The order of the low levels of two electrons on charges 3/2, 3/2, 1 and 3/2 (line, R = 1.5 bohr)

Two electrons move in the continuum around fixed point charges: X(1), X(2), X(3) and X(4) lie on a line in that order, with spacing R, where R = 1.5. In atomic units Ĥ = h₁ + h₂ + 1/r₁₂, with h = −∇²/2 − (3/2)/r_X(1) − (3/2)/r_X(2) − 1/r_X(3) − (3/2)/r_X(4). Energies omit the Coulomb energy among the centres, 2·(3/2)/1.5 + (9/4)/1.5 + (3/2)/3 + (9/4)/3 + (9/4)/4.5 = 5.25. The point group is C∞v, of whose rotations about the z axis only multiples of 45° are used to sort the states. Levels are numbered 1¹Σ⁺, 2¹Σ⁺, … in each sector. How much of their order can be proved?

Bounds are rounded outwards (lower ones down, upper ones up). Gaps come from the printed numbers.

The states of h below −0.82 are counted by the eigenvalues above 1 of its Birman–Schwinger kernel. Expanding that in 1540 Sturmians, with a bound on the rest, shows that eigenvalue number 24 is at most 0.978, so there are only 23: 9×σ + 5×π + 2×δ. Gaussian orbitals |i⟩ approximate those, and 3×σ + 2×π more allow for correlation. Bounds on their residuals prove h ≥ Σ eᵢ|i⟩⟨i| − 0.82(1 − P), where P projects on all 30. These are the main ones used below, with their radius about the centre of charge, their mean inverse distance from each kind of centre (which shows where they sit) and their e:

orbital | √⟨r²⟩ | ⟨1/r_X(1)⟩ | ⟨1/r_X(2)⟩ | ⟨1/r_X(3)⟩ | ⟨1/r_X(4)⟩ | e
1σ | 1.37 | 0.78 | 1.43 | 0.72 | 0.36 | −3.359
2σ | 2.00 | 0.57 | 0.55 | 0.93 | 0.98 | −2.838
3σ | 2.23 | 1.01 | 0.73 | 0.55 | 0.73 | −2.431
4σ | 2.23 | 0.56 | 0.78 | 0.86 | 0.78 | −1.832
1π | 2.0 | 0.45 | 0.62 | 0.55 | 0.36 | −1.824

Without repulsion a configuration has its bare energy, the sum of its e. A state with an electron outside P is only known to lie above −3.359 − 0.82 = −4.179, a ceiling on every bound from these orbitals. Bazley's projection restores part of the repulsion: by Cauchy–Schwarz, 1/r₁₂ is at least the operator that is (Q r₁₂ Q)⁻¹ on a set Q of configurations and 0 elsewhere, so that replacement lowers every level. Here Q holds all 900 products, and the true Ĥ in the same space gives upper bounds (31 s). Each gap is relative to the level's distance below the one-electron ion at −3.356.

level | leading configuration (uncertified) | its bare energy | lower | upper | gap
1¹Σ⁺ | (1σ)² 79% | −3.359 − 3.359 = −6.718 | −5.993 | −5.960 | 1.3%
1³Σ⁺ | 1σ 2σ 96% | −3.359 − 2.838 = −6.197 | −5.804 | −5.793 | 0.45%
2¹Σ⁺ | 1σ 2σ 75% | −3.359 − 2.838 = −6.197 | −5.645 | −5.607 | 1.7%
2³Σ⁺ | 1σ 3σ 96% | −3.359 − 2.431 = −5.790 | −5.331 | −5.312 | 0.97%
3¹Σ⁺ | (2σ)² 41% | −2.838 − 2.838 = −5.676 | −5.212 | −5.167 | 2.5%
4¹Σ⁺ | 1σ 3σ 45% | −3.359 − 2.431 = −5.790 | −5.055 | −4.992 | 3.9%
3³Σ⁺ | 2σ 3σ 95% | −2.838 − 2.431 = −5.269 | −4.919 | −4.904 | 0.97%
4³Σ⁺ | 1σ 4σ 95% | −3.359 − 1.832 = −5.191 | −4.728 | −4.700 | 2.1%
1³Π | 1σ 1π 94% | −3.359 − 1.824 = −5.183 | −4.725 | −4.711 | 1.0%
5¹Σ⁺ | 2σ 3σ 46% | −2.838 − 2.431 = −5.269 | −4.722 | −4.657 | 5.0%
1¹Π | 1σ 1π 86% | −3.359 − 1.824 = −5.183 | −4.672 | −4.648 | 1.9%

The same calculation puts every other level at −4.531 or above, so exactly 5·1 + 1·2 + 4·3 + 1·6 = 25 states lie lower, counting each level's spin and spatial degeneracy. The proved order is 1¹Σ⁺ < 1³Σ⁺ < 2¹Σ⁺ < 2³Σ⁺ < 3¹Σ⁺ < 4¹Σ⁺ < 3³Σ⁺ < {4³Σ⁺, 1³Π, 5¹Σ⁺, 1¹Π}, with chains of overlapping enclosures in braces. Within braces, 4³Σ⁺ and 1³Π lie below 1¹Π.

Separate Temple–Lehmann bounds with correlated Gaussians narrow 1¹Σ⁺ to [−5.964657, −5.964200], 1³Σ⁺ to [−5.794362, −5.794155] and 1³Π to [−4.71450, −4.71318].

Where one configuration makes up at least half of both a triplet and a singlet of the same symmetry, the best of these enclosures test Hund's rule. The means are those of the pure configuration in each spin:

configuration | levels | ⟨r₁₂⟩ | ⟨1/r₁₂⟩ | singlet − triplet | lower level
1σ 2σ | 1³Σ⁺, 2¹Σ⁺ | 2.73, 2.11 | 0.425, 0.655 | [0.149155, 0.187362] | triplet
1σ 1π | 1³Π, 1¹Π | 2.33, 2.09 | 0.503, 0.622 | [0.04118, 0.06650] | triplet